A sum of squares for two coupled anharmonic coordinates

(a) A particle in two dimensions has H = −∇² + V with V = x⁴/2 + x³y/4 + 9y⁴ + x²/4 (ħ²/2m = 1). E₀ is its lowest energy. Enclose E₀ between a sum of squares and a Gaussian.
(b) As in (a), with V = x⁴/2 + x³y/4 + 9y⁴ + 4x².
(c) As in (a), with V = x⁴/2 + x³y/4 + 9y⁴ + 9x².

Bounds are rounded outwards (lower ones down, upper ones up). Gaps and percentages come from the rounded numbers as printed.

(a) For any real vector field W, H = ΣAᵢ†Aᵢ + U with Aᵢ = ∂ᵢ + Wᵢ and U = V + div W − |W|². So E₀ ≥ min U.

W = (x, y) has div W = 2 and |W|² = x² + y², so
  U = x⁴/2 + x³y/4 + 9y⁴ − 3x²/4 − y² + 2
    = (1/2)(x² + xy/4 − y²/2 − 3/4)² + (71/8)(xy/142 + y² − 11/142)² + (133/284)(xy + 4/19)² + 125/76
and E₀ ≥ 125/76 > 1.64.

W = (x, 2y) has div W = 3 and |W|² = x² + 4y², so
  U = x⁴/2 + x³y/4 + 9y⁴ − 3x²/4 − 4y² + 3
    = (1/2)(x² + xy/4 − y²/2 − 3/4)² + (71/8)(xy/142 + y² − 35/142)² + (133/284)(xy + 31/133)² + 573/266
and E₀ ≥ 573/266 > 2.15.

W = (3x/4, 2y) has div W = 11/4 and |W|² = 9x²/16 + 4y², so
  U = x⁴/2 + x³y/4 + 9y⁴ − 5x²/16 − 4y² + 11/4
    = (1/2)(x² + xy/4 − y²/2 − 5/16)² + (71/8)(xy/142 + y² − 133/568)² + (133/284)(xy + 61/532)² + 9399/4256
and E₀ ≥ 9399/4256 > 2.20.

Upper bound. Let ψ² be Gaussian with covariance C = [[α, κ], [κ, β]] and mean 0, so that its kinetic energy is tr C⁻¹/4. Here ⟨V⟩ = 3α²/2 + 3ακ/4 + 27β² + α/4. With α = 1/2, β = 1/6 and κ = 0, E₀ ≤ (1/2 + 3/2) + (3/8 + 3/4 + 1/8) = 13/4 = 3.25.

So 2.20 ≤ E₀ ≤ 3.25, a gap of 33% of the zero-point energy. Numerically (uncertified) E₀ ≈ 3.156. On the same scale the lower bounds 1.64, 2.15 and 2.20 miss it by 48%, 32% and 30%, and the upper by 3.0%.

(b) W = (2x, 2y) has div W = 4 and |W|² = 4x² + 4y², so
  U = x⁴/2 + x³y/4 + 9y⁴ − 4y² + 4
    = (1/2)(x² + xy/4 − y²)² + (17/2)(xy/68 + y² − 4/17)² + (263/272)(xy + 8/263)² + 928/263
and E₀ ≥ 928/263 > 3.528.

Upper bound. Here ⟨V⟩ = 3α²/2 + 3ακ/4 + 27β² + 4α. With α = 1/4, β = 1/6 and κ = 0, E₀ ≤ (1 + 3/2) + (3/32 + 3/4 + 1) = 139/32 < 4.344.

So 3.528 ≤ E₀ ≤ 4.344, a gap of 19% of the zero-point energy. Numerically (uncertified) E₀ ≈ 4.2909. On the same scale the lower bound misses it by 18%, and the upper by 1.2%.

(c) W = (5x/2, 5y/2) has div W = 5 and |W|² = 25x²/4 + 25y²/4, so
  U = x⁴/2 + x³y/4 + 9y⁴ + 11x²/4 − 25y²/4 + 5
    = (1/2)(x² + xy/4 − y² + 3/4)² + (17/2)(xy/68 + y² − 11/34)² + (263/272)(xy − 29/526)² + 2x² + 64401/16832
and E₀ ≥ 64401/16832 > 3.826.

W = (3x, 2y) has div W = 5 and |W|² = 9x² + 4y², so
  U = x⁴/2 + x³y/4 + 9y⁴ − 4y² + 5
    = (1/2)(x² + xy/4 − y²)² + (17/2)(xy/68 + y² − 4/17)² + (263/272)(xy + 8/263)² + 1191/263
and E₀ ≥ 1191/263 > 4.528.

Upper bound. Here ⟨V⟩ = 3α²/2 + 3ακ/4 + 27β² + 9α. With α = 1/6, β = 1/6 and κ = 0, E₀ ≤ (3/2 + 3/2) + (1/24 + 3/4 + 3/2) = 127/24 < 5.292.

So 4.528 ≤ E₀ ≤ 5.292, a gap of 15% of the zero-point energy. Numerically (uncertified) E₀ ≈ 5.2460. On the same scale the lower bounds 3.826 and 4.528 miss it by 27% and 14%, and the upper by 0.88%.